Barta bounds for the 5fσ level of FeH²⁶⁺ at R = 0.3

An electron in ℝ³ has H = −½Δ − 26/r_A − 1/r_B in atomic units, with A and B fixed 0.3 apart. With ξ = (r_A+r_B)/0.3 and η = (r_B−r_A)/0.3, 5fσ is f(ξ)g(η), where f has one node and g has 3 nodes. We enclose its energy E without any integral.

Bounds are rounded outwards (lower ones down, upper ones up). Gaps come from the printed bounds.

For E = −(200/9)p², 2r_Ar_B(H−E) acts on fg as the sum of
X = −(ξ²−1)∂² − 2ξ∂ + p²(ξ²−1) − 8.1ξ and Y = −(1−η²)∂² + 2η∂ + p²(1−η²) − 7.5η.
X's second eigenvalue α and Y's fourth β grow with p and cancel at 5fσ, so α + β ≥ 0 at some p proves E ≥ −(200/9)p². Barta's inequality, applied between the nodes, keeps them within the ranges of Xf/f and Yg/g for trial functions with the right numbers of nodes. These ratios have poles unless Xf and Yg vanish at the nodes.

From below, take p = 0.825, t = (ξ−1)/(ξ+1) in [0,1), and f = (ξ+1)^(3.91) e^(−0.825ξ)h(t). Then Xf/f has the term (1.65×4.91 − 8.1)ξ ≥ 0.0015, and the rest is −10.362 − 15.288t − [t(1−t)²h″ + (1 + 2.52t − 6.82t²)h′]/h. Put h = (t−0.6488)exp(∫v dt) with v ≈ 1.474, which makes Xf vanish at 0.6488. That makes the rest
−10.294 − 10.371t + 11.446t² − 2.171t³,
whose turning and end values are −10.294 at t = 0, −12.899 at 0.53 and −11.390 at 1. Adding the ξ term's 0.0015, α ≥ −12.90.
Put g = (η+0.582)(η−0.293)(η−0.863)exp(∫v dη) with v = ℓ + (η+0.582)(η−0.293)(η−0.863)(−0.001), where ℓ ≈ 0.936 − 0.020η + 0.021η² has the least degree that makes Yg vanish at −0.582, 0.293 and 0.863. Then Yg/g = 0.681 − 7.5η − 0.681η² − (1−η²)(0.856 + 0.008η + 0.038η² − 0.003η³ + 0.0005η⁴ − (4×10⁻⁵)η⁵ + (1×10⁻⁶)η⁶) + 2η(0.936 − 0.019η + 0.022η² − 0.001η³) − (−13.142 − 5.513η + 0.088η² − 0.130η³ + 0.006η⁴), the last bracket coming from differentiating the factor (η+0.582)(η−0.293)(η−0.863). That is
12.966 − 0.123η + 0.011η² + 0.185η³ + 0.030η⁴ − 0.003η⁵ + 0.0005η⁶ − (4×10⁻⁵)η⁷ + (1×10⁻⁶)η⁸,
whose turning and end values are 12.949 at η = −1, 13.009 at −0.53, 12.931 at 0.43 and 13.066 at 1. So β ≥ 12.93, α + β ≥ 0.03, and E ≥ −(200/9)(0.825)² ≥ −15.13. Here and below, coefficients are shown rounded, but each step and value uses the exact ones.

From above, take p = 0.7, and f = (ξ+1)^(4.78) e^(−0.7ξ)h(t). Then Xf/f has the term (1.4×5.78 − 8.1)ξ ≤ −0.008, and the rest is −11.472 − 22.848t − [t(1−t)²h″ + (1 + 4.76t − 8.56t²)h′]/h. Put h = (t−0.757)exp(∫v dt) with v ≈ 3.378, which makes Xf vanish at 0.757. That makes the rest
−13.529 − 33.379t + 44.978t² − 11.410t³,
whose turning and end values are −13.529 at t = 0, −20.481 at 0.45 and −13.340 at 1. Adding the ξ term's −0.008, α ≤ −13.34.
Put g = (η+0.58)(η−0.29)(η−0.86)exp(∫v dη) with v ≈ 0.945 − 0.068η − 0.044η², which makes Yg vanish at −0.58, 0.29 and 0.86. Then Yg/g = 0.49 − 7.5η − 0.49η² − (1−η²)(0.825 − 0.217η − 0.079η² + 0.006η³ + 0.002η⁴) + 2η(0.945 − 0.068η − 0.044η²) − (−13.338 − 5.755η + 0.460η² + 0.265η³)
= 13.003 + 0.362η − 0.183η² − 0.576η³ − 0.081η⁴ + 0.006η⁵ + 0.002η⁶,
whose turning and end values are 12.949 at η = −1, 12.833 at −0.62, 13.081 at 0.36 and 12.534 at 1. So β ≤ 13.09, α + β ≤ −0.25, and E ≤ −(200/9)(0.7)² ≤ −10.8.

At p = 0.825, α's floor −12.90 becomes −13.27 with the node 0.6488 at 0.6388 and −13.11 with the node 0.6488 at 0.6588. At p = 0.825, β's floor 12.93 becomes 11.62 with the node −0.582 at −0.632, 11.23 with the node −0.582 at −0.532, 10.70 with the node 0.293 at 0.243, 10.15 with the node 0.293 at 0.343, 5.32 with the node 0.863 at 0.813, 4.79 with the node 0.863 at 0.913 and 12.93 without the coefficient −0.001. Without (ξ+1)^(3.91), Xf/f would fall like −6.45ξ and give no bound.

Tuning p, the nodes and the polynomials in the two exponents, of the listed degrees in t and η, gives these bounds on E. It starts from a fit to the finite-difference results below. The slack is how far the floors lie under α and β at the true p.
degrees | lower | upper | gap/(−E) | slack under α, β | time
1, 3 | −15.1 | −11.5 | 25% | 0.4, 0.001 | 0.2 s
1, 4 | −15.1 | −11.5 | 25% | 0.4, 0.0001 | 0.2 s
2, 5 | −14.81 | −14.22 | 4.0% | 0.1, 9×10⁻⁶ | 0.2 s
2, 6 | −14.81 | −14.22 | 4.0% | 0.1, <10⁻⁶ | 0.2 s
3, 7 | −14.72 | −14.52 | 1.4% | 0.03, <10⁻⁶ | 0.2 s
4, 9 | −14.699 | −14.660 | 0.27% | 0.01, <10⁻⁶ | 0.3 s
5, 11 | −14.689 | −14.673 | 0.11% | 0.003, <10⁻⁶ | 0.4 s

Finite differences, uncertified, give E ≈ −14.6855 and α = −β ≈ −12.97, with f vanishing at t ≈ 0.658 and g vanishing at η ≈ −0.582, 0.293 and 0.862.